From D towards DQG, one inequality at a time: NCCO, (5e, 5o)

The model geometry is planar Cs, with these bond lengths in Å: C1–O 1.17; C1–C2 1.41; C2–N 1.17. Angles: O–C1–C2 138°, N–C2–C1 167°. Dihedral: O–C1–C2–N 180°. H is the Coulomb Hamiltonian of 5 electrons in the 5 natural orbitals of a ²A′ CASSCF/cc-pVDZ solution, with 11 inner orbitals (11 a′) kept full. This finite model is defined by its integrals in double precision, and its lower bounds say nothing about the continuum.

Orbitals (Cs labels; main atomic weights):
1 (a″): π(C–O, C–C, C–N); O 2p 31%, C1 2p 28%, C2 2p 24%
2 (a″): π(C1–O, C2–N); O 2p 34%, N 2p 33%, C2 2p 25%
3 (a′): in-plane π*(C1–O); C1 2p 52%, C1 2s 18%
4 (a″): π*(C1–O, C2–N); N 2p 33%, C1 2p 27%, O 2p 21%
5 (a″): π*(C–O, C–C, C–N); C1 2p 35%, C2 2p 31%, N 2p 18%

The determinant Φ with occupations |22100⟩ and unpaired spins up lies at −204.9723 hartree. E is H's lowest doublet eigenvalue, in millihartree (mEh) from there, and −E will be called the correlation energy. Starting from the D lower bound, how much does each short violated inequality of type Q or G buy?

Energy bounds are rounded outwards (lower ones down, upper ones up). The gaps and percentages that follow come from the printed numbers.

⟨H⟩ is linear in the one- and two-electron density matrices (the moments), so its minimum under conditions that every state obeys is a lower bound, here certified in interval arithmetic. The minimizing moments are called the optimum. With annihilators a, occupations n = a†a and their total N, ⟨B†B⟩ ≥ 0 for any linear combination B of monomials aa (D), a†a† (Q) or a†a (G). With S_z = S = 1/2, the sum rules are ⟨X(N↑ − 3)⟩ = ⟨X(N↓ − 2)⟩ = ⟨XS₊⟩ = 0 for X = 1 or a†a.

Full CI (35 ²A′ functions) gives a state Ψ with the leading weights |22100⟩ 0.928, |11111⟩ 0.029, |20120⟩ 0.022, |02120⟩ 0.0095, |20102⟩ 0.0041, |02102⟩ 0.0039 and occupations 1.940, 1.916, 1.000, 0.096, 0.048. Ψ proves E ≤ −65.100 and is numerically exact, so a lower bound's gap to that is its own slack. D gives E ≥ −1477.2, a gap of 2169% of the correlation energy, and DQG gives E ≥ −65.973 (1.3%, in 0.1 s). Each step below finds a few monomials that expose a violation in the last optimum, imposes the condition on all their combinations (a small block of its matrix), and minimizes again. Progress is given as a share of the way from D to DQG. Moments are uncertified, and those of the D optimum include the occupations 2.300, 2.457, 0.000, 0.188, 0.054.

Step 1. The optimum violates G on orbitals 1 [π(C–O, C–C, C–N)] and 2 [π(C1–O, C2–N)]. Take B₁ = a†₁↑a₂↓ and B₂ = a†₂↑a₁↓.
rounded mean of | Ψ | D
B₁†B₁ = (1−n₁↑)n₂↓ = n₂↓ − n₁↑n₂↓ | 0.014 | 0.050
B₂†B₂ = n₁↓(1−n₂↑) = n₁↓ − n₁↓n₂↑ | 0.027 | −0.007
B₁†B₂ = a†₂↓a₁↑a†₂↑a₁↓ = −a†₂↑a†₂↓a₁↓a₁↑ | −0.018 | 1.777
The last column's −0.007 for B₂ is already impossible, and the cross term makes it worse. For B = B₁ − B₂, ⟨B†B⟩ = 0.050 − 0.007 − 2×1.777 = −3.511, against 0.077 in Ψ. Then E ≥ −965.7, up by 511.5, and 36% of the way.

Step 2. The optimum violates G on orbitals 1 [π(C–O, C–C, C–N)] and 2 [π(C1–O, C2–N)]. For B = a†₂↑a₁↑, B†B = n₁↑(1−n₂↑) = n₁↑ − n₁↑n₂↑ has the mean 0.041 in Ψ, but −0.752 in that optimum. Then E ≥ −938.6, up by 27.1, and 38% of the way.

Step 3. The optimum violates G on orbitals 1 [π(C–O, C–C, C–N)], 2 [π(C1–O, C2–N)] and 4 [π*(C1–O, C2–N)]. Take B₁ = a†₁↓a₂↓ and B₂ = a†₂↑a₄↑.
rounded mean of | Ψ | after step 2
B₁†B₁ = (1−n₁↓)n₂↓ = n₂↓ − n₁↓n₂↓ | 0.029 | 0.145
B₂†B₂ = (1−n₂↑)n₄↑ = n₄↑ − n₂↑n₄↑ | 0.029 | −0.085
B₁†B₂ = a†₂↓a₁↓a†₂↑a₄↑ = −a†₂↑a†₂↓a₄↑a₁↓ | −0.002 | 0.856
The last column's −0.085 for B₂ is already impossible, and the cross term makes it worse. For B = B₁ − B₂, ⟨B†B⟩ = 0.145 − 0.085 − 2×0.856 = −1.652, against 0.062 in Ψ. Then E ≥ −898.3, up by 40.3, and 41% of the way.

Step 4. The optimum violates G on orbitals 1 [π(C–O, C–C, C–N)], 2 [π(C1–O, C2–N)] and 4 [π*(C1–O, C2–N)]. Take B₁ = a†₂↓a₄↓ and B₂ = a†₁↑a₂↑.
rounded mean of | Ψ | after step 3
B₁†B₁ = (1−n₂↓)n₄↓ = n₄↓ − n₂↓n₄↓ | 0.029 | 0.100
B₂†B₂ = (1−n₁↑)n₂↑ = n₂↑ − n₁↑n₂↑ | 0.028 | −0.230
B₁†B₂ = a†₄↓a₂↓a†₁↑a₂↑ = a†₁↑a†₄↓a₂↓a₂↑ | 0.001 | 0.786
The last column's −0.230 for B₂ is already impossible, and the cross term makes it worse. For B = B₁ − B₂, ⟨B†B⟩ = 0.100 − 0.230 − 2×0.786 = −1.702, against 0.055 in Ψ. Then E ≥ −840.3, up by 58.0, and 45% of the way.

Step 5. The optimum violates G on orbitals 1 [π(C–O, C–C, C–N)], 2 [π(C1–O, C2–N)] and 4 [π*(C1–O, C2–N)]. Take B₁ = a†₁↓a₂↓ and B₂ = a†₄↑a₁↑.
rounded mean of | Ψ | after step 4
B₁†B₁ = (1−n₁↓)n₂↓ = n₂↓ − n₁↓n₂↓ | 0.029 | 0.126
B₂†B₂ = n₁↑(1−n₄↑) = n₁↑ − n₁↑n₄↑ | 0.942 | −0.091
B₁†B₂ = a†₂↓a₁↓a†₄↑a₁↑ = −a†₂↓a†₄↑a₁↓a₁↑ | 0.000 | −0.658
The last column's −0.091 for B₂ is already impossible, and the cross term makes it worse. For B = B₁ + B₂, ⟨B†B⟩ = 0.126 − 0.091 − 2×0.658 = −1.281, against 0.971 in Ψ. Then E ≥ −824.0, up by 16.3, and 46% of the way.

Step 6. The optimum violates G on orbitals 1 [π(C–O, C–C, C–N)], 2 [π(C1–O, C2–N)] and 4 [π*(C1–O, C2–N)]. Take B₁ = a†₂↑a₁↑ and B₂ = a†₁↓a₄↓.
rounded mean of | Ψ | after step 5
B₁†B₁ = n₁↑(1−n₂↑) = n₁↑ − n₁↑n₂↑ | 0.041 | 0.042
B₂†B₂ = (1−n₁↓)n₄↓ = n₄↓ − n₁↓n₄↓ | 0.020 | 0.041
B₁†B₂ = a†₁↑a₂↑a†₁↓a₄↓ = a†₁↑a†₁↓a₄↓a₂↑ | −0.001 | −0.530
In the last column the cross term's size exceeds the Cauchy–Schwarz limit √(0.042×0.041) = 0.041. For B = B₁ + B₂, ⟨B†B⟩ = 0.042 + 0.041 − 2×0.530 = −0.977, against 0.059 in Ψ. Then E ≥ −812.2, up by 11.8, and 47% of the way.

Step 7. The optimum violates Q on orbitals 1 [π(C–O, C–C, C–N)] and 2 [π(C1–O, C2–N)]. For B = a†₁↑a†₂↓, B†B = (1−n₁↑)(1−n₂↓) = 1 − n₁↑ − n₂↓ + n₁↑n₂↓ has the mean 0.015 in Ψ, but −0.413 in that optimum. Then E ≥ −750.1, up by 62.1, and 52% of the way.

Step 8. The optimum violates G on orbitals 1 [π(C–O, C–C, C–N)], 2 [π(C1–O, C2–N)], 4 [π*(C1–O, C2–N)] and 5 [π*(C–O, C–C, C–N)]. Take B₁ = a†₁↑a₄↓ and B₂ = a†₂↑a₅↓.
rounded mean of | Ψ | after step 7
B₁†B₁ = (1−n₁↑)n₄↓ = n₄↓ − n₁↑n₄↓ | 0.017 | 0.036
B₂†B₂ = (1−n₂↑)n₅↓ = n₅↓ − n₂↑n₅↓ | 0.011 | −0.058
B₁†B₂ = a†₄↓a₁↑a†₂↑a₅↓ = −a†₂↑a†₄↓a₅↓a₁↑ | −0.013 | −0.454
The last column's −0.058 for B₂ is already impossible, and the cross term makes it worse. For B = B₁ + B₂, ⟨B†B⟩ = 0.036 − 0.058 − 2×0.454 = −0.930, against 0.002 in Ψ. Then E ≥ −715.9, up by 34.2, and 54% of the way.

Step 9. The optimum violates Q on orbitals 1 [π(C–O, C–C, C–N)], 2 [π(C1–O, C2–N)], 4 [π*(C1–O, C2–N)] and 5 [π*(C–O, C–C, C–N)]. Take B₁ = a†₁↑a†₄↑ and B₂ = a†₂↑a†₅↑.
rounded mean of | Ψ | after step 8
B₁†B₁ = (1−n₁↑)(1−n₄↑) = 1 − n₁↑ − n₄↑ + n₁↑n₄↑ | 0.010 | 0.091
B₂†B₂ = (1−n₂↑)(1−n₅↑) = 1 − n₂↑ − n₅↑ + n₂↑n₅↑ | 0.028 | 0.087
B₁†B₂ = a₄↑a₁↑a†₂↑a†₅↑ = a†₂↑a†₅↑a₄↑a₁↑ | 0.016 | 0.552
In the last column the cross term's size exceeds the Cauchy–Schwarz limit √(0.091×0.087) = 0.089. For B = B₁ − B₂, ⟨B†B⟩ = 0.091 + 0.087 − 2×0.552 = −0.926, against 0.006 in Ψ. Then E ≥ −646.1, up by 69.8, and 59% of the way.

Step 10. The optimum violates G on orbitals 1 [π(C–O, C–C, C–N)], 2 [π(C1–O, C2–N)] and 4 [π*(C1–O, C2–N)]. Take B₁ = a†₂↑a₄↑ and B₂ = a†₁↑a₄↑.
rounded mean of | Ψ | after step 9
B₁†B₁ = (1−n₂↑)n₄↑ = n₄↑ − n₂↑n₄↑ | 0.029 | 0.146
B₂†B₂ = (1−n₁↑)n₄↑ = n₄↑ − n₁↑n₄↑ | 0.019 | 0.071
B₁†B₂ = −n₄↑a†₁↑a₂↑ | 0.001 | 0.685
In the last column the cross term's size exceeds the Cauchy–Schwarz limit √(0.146×0.071) = 0.102. For B = B₁ − B₂, ⟨B†B⟩ = 0.146 + 0.071 − 2×0.685 = −1.153, against 0.046 in Ψ. Then E ≥ −620.8, up by 25.3, and 61% of the way.

Some later steps, taken in the same way:
step | type | the block's lowest eigenvalue | E ≥ | of the way | gap over −E
15 | G | −0.33 | −556.3 | 65% | 755%
20 | G | −0.23 | −489.7 | 70% | 652%
30 | Q | −0.18 | −400.1 | 76% | 515%
40 | G | −0.16 | −334.2 | 81% | 413%

At step 10, withdrawing the block of step 1, 2, 3, 4, 5, 6, 7, 8, 9 or 10 would cost 197.2, under 0.1, 83.1, 44.0, 6.9, 5.7, 87.2, 22.4, 82.4 or 25.3 mEh. After step 40, the whole matrices still have an eigenvalue of −0.79 in Q and −1.5 in G.